An electron outside a charged metal sphere

The sphere has radius a = 60 and charge 2, and the electron has ℓ = 0. At height z, with the centrifugal term included, v = 0.25/z − 0.25/(z + 120) − 30/(z + 60)² + 2/(z + 60). In atomic units H = −½ d²/dz² + V on the continuum z > 0, with a hard wall at 0 and V = −v. Enclose E, the lowest level.

Bounds are rounded outwards (lower ones down, upper ones up). Gaps and percentages come from the printed numbers.

Near 0, v ≈ 0.25/z + 11/480, and far out v ≈ 2/(z + 60) + 108000/(z + 60)⁴.

The positive function ψ = z (z + 75)^(5.475) exp(−0.323z) has
  Hψ/ψ = V − 0.0521645 + 0.25/z + 1.841425/(z + 75) − 12.2503125/(z + 75)².
Interval arithmetic shows that this exceeds −0.0529 everywhere, so by Barta's theorem E does too.
Some values, each from the unrounded v:
z | z·v | V | Hψ/ψ
0.2 | 0.255 | −1.27 | −0.0527
0.6 | 0.264 | −0.439 | −0.0527
1 | 0.273 | −0.273 | −0.0527
3 | 0.316 | −0.105 | −0.0527
4 | 0.338 | −0.0844 | −0.0527
6 | 0.379 | −0.0631 | −0.0527
9 | 0.437 | −0.0485 | −0.0527
10 | 0.455 | −0.0455 | −0.0527
30 | 0.756 | −0.0252 | −0.0526

Temple's E ≥ ⟨H⟩ − variance/(ρ − ⟨H⟩) needs a floor ρ under all but one level. Counting nodes in a staircase below V gives ρ = −0.0265. The trial φ = z (1 + 0.03z)exp(−0.28z) has Hφ = z (−0.0299 − 0.001176z)exp(−0.28z) + (V + 0.25/z)φ, so ⟨H⟩ ≈ 0.03234 − 0.08506 = −0.05272, the first term being kinetic, with variance 1.96e-8. Subtracting 1.96e-8/0.0262 gives E ≥ −0.05273.

Lehmann's and Ritz's bounds from z (1 + (α − 0.25)z)exp(−αz), with a geometric sequence of α chosen afresh in each row. The moments (uncertified) are Ritz's, and the variance is that of the mixture with the highest Temple bound. Gaps are relative to the binding at the best upper bound.
functions | first α | ratio | ⟨z⟩ | ⟨v⟩ | variance | lower | upper | gap/binding | seconds, given the α
1 | 0.28 | – | 5.87 | 0.0851 | 2.0e-8 | −0.05272461 | −0.05272385 | 1.4e-5 | 0.01
2 | 0.24 | 1.2 | 5.84 | 0.0853 | 1.1e-8 | −0.05272457 | −0.05272443 | 2.7e-6 | 0.02
3 | 0.24 | 1.2 | 5.84 | 0.0853 | 3.5e-10 | −0.0527245207 | −0.0527245187 | 3.8e-8 | 0.02

So −0.0527245207 ≤ E ≤ −0.0527245187. Half of the variance comes from z < 13 with one function, and from z < 18 with 3. Relative to the binding energy, the earlier lower bound falls short of the best upper one by 0.33% (Barta). The state is bound by about 1430 meV, 0.31 nm above the wall on average.

Some low levels:
level | lower | upper
1 | −0.052725 | −0.052724
2 | −0.026098 | −0.026097
3 | −0.018660 | −0.018659
4 | −0.014676 | −0.014674